Sharing the field among bonds: the XYZ model in a field on an infinite two-leg ladder

Each site has a spin ½ with Pauli matrices X, Y, Z, and a string is a product of these. H is the sum of h over all shifts of the site numbers by multiples of 2. Enclose the ground-state energy per cell, e₀, for
  (a) h = −3X₁X₂ − 3X₁X₃ − 3X₂X₄ − 2Z₁ − 2Z₂
  (b) h = −4X₁X₂ − Y₁Y₂ − 5X₁X₃ − 2Y₁Y₃ − Z₁Z₃ − 5X₂X₄ − 2Y₂Y₄ − Z₂Z₄ − 6Z₁ − 6Z₂
  (c) h = 2X₁X₂ − Y₁Y₂ − 5X₁X₃ − 5X₂X₄ − Z₁ − Z₂
  (d) h = 3X₁X₂ + Y₁Y₂ + 3X₁X₃ + Y₁Y₃ + 3X₂X₄ + Y₂Y₄ − 8Z₁ − 8Z₂

Bounds are rounded outwards (lower ones down, upper ones up). Percentages come from the rounded numbers as printed.

(a) Giving each term its own lowest eigenvalue, e₀ ≥ −13. On one bond, ZZ = q = ±1 is conserved, so YY = −qXX and the second Z is q times the first. That leaves two anticommuting strings, so xXX + yYY + zZZ with fields −b and −b′ has the lowest level qz − √((x − qy)² + (b + qb′)²), listed below for q = 1 and then −1. Each site's field may be divided among its bonds so as to raise the total. Split h, up to shifts, into the left sides of
  −3X₁X₂ − (1/2)Z₁ − Z₂ ≥ min(−√(3² + (3/2)²), −√(3² + (1/2)²)) = −3√5/2
  −3X₁X₃ − Z₁ − (1/2)Z₃ ≥ −3√5/2
  −3X₂X₄ − (1/2)Z₂ − (1/2)Z₄ ≥ min(−√(3² + 1²), −√(3² + 0²)) = −√10
So e₀ ≥ −3√5 − √10 ≥ −9.8705.

For an upper bound, take these blocks side by side (unnormalized, with Z = 1 on ↑), repeated every two sites:
  5|↑⟩ + 4|↓⟩ on site 1, with ⟨X₁⟩ = 40/41, ⟨Z₁⟩ = 9/41
  5|↑⟩ + 4|↓⟩ on site 2, with ⟨X₂⟩ = 40/41, ⟨Z₂⟩ = 9/41
A term's mean is the product of its parts' means in the blocks. This gives ⟨h⟩ = −3·(40/41)·(40/41) − 3·(40/41)·(40/41) − 3·(40/41)·(40/41) − 2·(9/41) − 2·(9/41) ≤ −9.4443.

Hence −9.8705 ≤ e₀ ≤ −9.4443, a gap of 4.5% of the trial energy's depth below the spectrum's mean (at 0). A ring of 12 sites gives −9.447 (uncertified).

(b) Term by term, e₀ ≥ −33. Split h, up to shifts, into the left sides of
  −4X₁X₂ − Y₁Y₂ − 2Z₁ − 2Z₂ ≥ min(−√(3² + 4²), −√(5² + 0²)) = −5
  −5X₁X₃ − 2Y₁Y₃ − Z₁Z₃ − 2Z₁ − 2Z₃ ≥ min(−1 − √(3² + 4²), 1 − √(7² + 0²)) = −6
  −5X₂X₄ − 2Y₂Y₄ − Z₂Z₄ − 2Z₂ − 2Z₄ ≥ −6
So e₀ ≥ −17.

Both values of q tie on every bond, as these fields are tuned to make a product state exact. With ⟨Z⟩ = 1/2 and ⟨X⟩ = √3/2 on every site, ⟨h⟩ = −14·(3/4) − 2·(1/4) − 12·(1/2) = −17. The bounds meet, so e₀ = −17.

(c) Term by term, e₀ ≥ −15. Split h, up to shifts, into the left sides of
  2X₁X₂ − Y₁Y₂ − (1/2)Z₁ ≥ min(−√(3² + (1/2)²), −√(1² + (1/2)²)) = −√37/2
  −5X₁X₃ − (1/2)Z₃ ≥ min(−√(5² + (1/2)²), −√(5² + (1/2)²)) = −√101/2
  −5X₂X₄ − (1/2)Z₂ − (1/2)Z₄ ≥ min(−√(5² + 1²), −√(5² + 0²)) = −√26
So e₀ ≥ −√26 − √37/2 − √101/2 ≥ −13.1654.

For an upper bound, take the state, repeated every two sites:
  7|↑↑⟩ − 6|↑↓⟩ + 6|↓↑⟩ − 6|↓↓⟩ on sites 1 and 2, with ⟨X₁⟩ = 156/157, ⟨Z₁⟩ = ⟨Z₂⟩ = 13/157, ⟨X₂⟩ = ⟨X₁X₂⟩ = −156/157, ⟨Y₁Y₂⟩ = 12/157
This gives ⟨h⟩ = 2·(−156/157) − 12/157 − 5·(156/157)·(156/157) − 5·(−156/157)·(−156/157) − 13/157 − 13/157 ≤ −12.1023.

Hence −13.1654 ≤ e₀ ≤ −12.1023, a gap of 8.8% of the trial energy's depth below the spectrum's mean (at 0). A ring of 12 sites gives −12.109.

(d) Term by term, e₀ ≥ −28. Split h, up to shifts, into the left sides of
  3X₁X₂ + Y₁Y₂ − (5/2)Z₁ − 3Z₂ ≥ min(−√(2² + (11/2)²), −√(4² + (1/2)²)) = −√137/2
  3X₁X₃ + Y₁Y₃ − 3Z₁ − (5/2)Z₃ ≥ −√137/2
  3X₂X₄ + Y₂Y₄ − (5/2)Z₂ − (5/2)Z₄ ≥ min(−√(2² + 5²), −√(4² + 0²)) = −√29
So e₀ ≥ −√29 − √137 ≥ −17.0899.

For an upper bound, take the state with Z₁ = Z₂ = 1, repeated every two sites. Only products of the fixed strings have nonzero means, so ⟨X₁X₂⟩ = ⟨Y₁Y₂⟩ = ⟨X₁X₃⟩ = ⟨Y₁Y₃⟩ = ⟨X₂X₄⟩ = ⟨Y₂Y₄⟩ = 0. This gives ⟨h⟩ = −8 − 8 = −16.

Hence −17.0899 ≤ e₀ ≤ −16, a gap of 6.8% of the trial energy's depth below the spectrum's mean (at 0). A ring of 12 sites gives −16.495.